An electron in a quarter disc with a harmonic potential and a Neumann wall: local-energy bounds

In effective atomic units, H = −½∇² + 0.00125r² acts in the 2D continuum region r < 8, 0 < φ < π/2, with ∂ψ/∂r = 0 at r = 8 and ψ = 0 on the flat part of the boundary. Bound E, the lowest level with the angular factor sin 2φ, from both sides. Levels are counted within that sector.

Bounds, including intermediate ones, are rounded outwards (lower ones down, upper ones up). Gaps and shortfalls come from the printed numbers.

Since 0.00125r² ≥ 0, and the lowest level without it is at least 0.07287, E ≥ 0.07287.

The angular factor is an eigenfunction of the angular Laplacian with eigenvalue −4. Put r = 8x and write the radial function as r² f(x). On 0 < x < 1,
  Hf = [−25x f″ − 125f′ + 256x³ f]/(3200x).
The boundary condition is f′(1) = −2f(1). If f > 0 inside, E lies between the extremes of the local energy e = Hf/f (Barta). For e to stay finite, f needs f′(0) = 0.

Degree 2 allows:
  f = 2 − x²,
  f′ = −2x,
  f″ = −2,
  3200x·Hf = 300x + 512x³ − 256x⁵,
  e = (75 + 128x² − 64x⁴)/(1600 − 800x²).
Expand both polynomials in x^j(1 − x)^(4 − j):
j | numerator | denominator | ratio
0 | 75 | 1600 | 0.047
1 | 300 | 6400 | 0.047
2 | 578 | 8800 | 0.066
3 | 556 | 4800 | 0.116
4 | 139 | 800 | 0.174
The denominators are positive, so f has no other zero and e is a weighted mean of the ratios. Rows 0 and 4, rounded outwards, prove 0.046 ≤ E ≤ 0.174.

Degree 3 does better:
  f = 3 − 4x² + 2x³,
  f′ = −8x + 6x²,
  f″ = −8 + 12x,
  3200x·Hf = 1200x − 1050x² + 768x³ − 1024x⁵ + 512x⁶,
  e = (600 − 525x + 384x² − 512x⁴ + 256x⁵)/(4800 − 6400x² + 3200x³).
Expand both polynomials in x^j(1 − x)^(5 − j):
j | numerator | denominator | ratio
0 | 600 | 4800 | 0.1250
1 | 2475 | 24000 | 0.1031
2 | 4284 | 41600 | 0.1030
3 | 4002 | 32000 | 0.1251
4 | 1540 | 11200 | 0.1375
5 | 203 | 1600 | 0.1269
Rows 2 and 4, rounded outwards, prove 0.1029 ≤ E ≤ 0.1375. Subdivision sharpens that to 0.1098 ≤ E ≤ 0.1303, with e least near x = 0.31.

The next level in the sector is Δ ≈ 0.258 higher. Polynomials fitted to flatten e about a numerical solution's energy, checked exactly, give:
degree | lower | upper | gap/Δ | seconds
4 | 0.116 | 0.135 | 0.074 | 0.007
6 | 0.12532 | 0.12599 | 0.0026 | 0.01
8 | 0.125647 | 0.125663 | 6.2e-5 | 0.01
10 | 0.12565496 | 0.12565520 | 9.3e-7 | 0.02

At E ≈ 0.1257 the eigenfunction's series begins 1 − 1.34x², and f/3 begins 1 − 1.33x² + 0.667x³. The printed f of degree 3 has ⟨r⟩ ≈ 6.355, against 6.308 for the eigenfunction (both uncertified). Its bounds are 0.079 Δ apart, while its mean energy is only 4.0e-4 Δ above E (from unrounded values). The comparison bound falls short of the best upper bound by 0.20 Δ (potential's minimum).

The sector's lowest level of H + gr² is concave in g, with slope ⟨r²⟩. Local-energy bounds put it above 0.129780 at g = 0.0001, above 0.121514 at g = −0.0001 and below 0.125656 at g = 0. The two chords give 41.24 ≤ ⟨r²⟩ ≤ 41.42.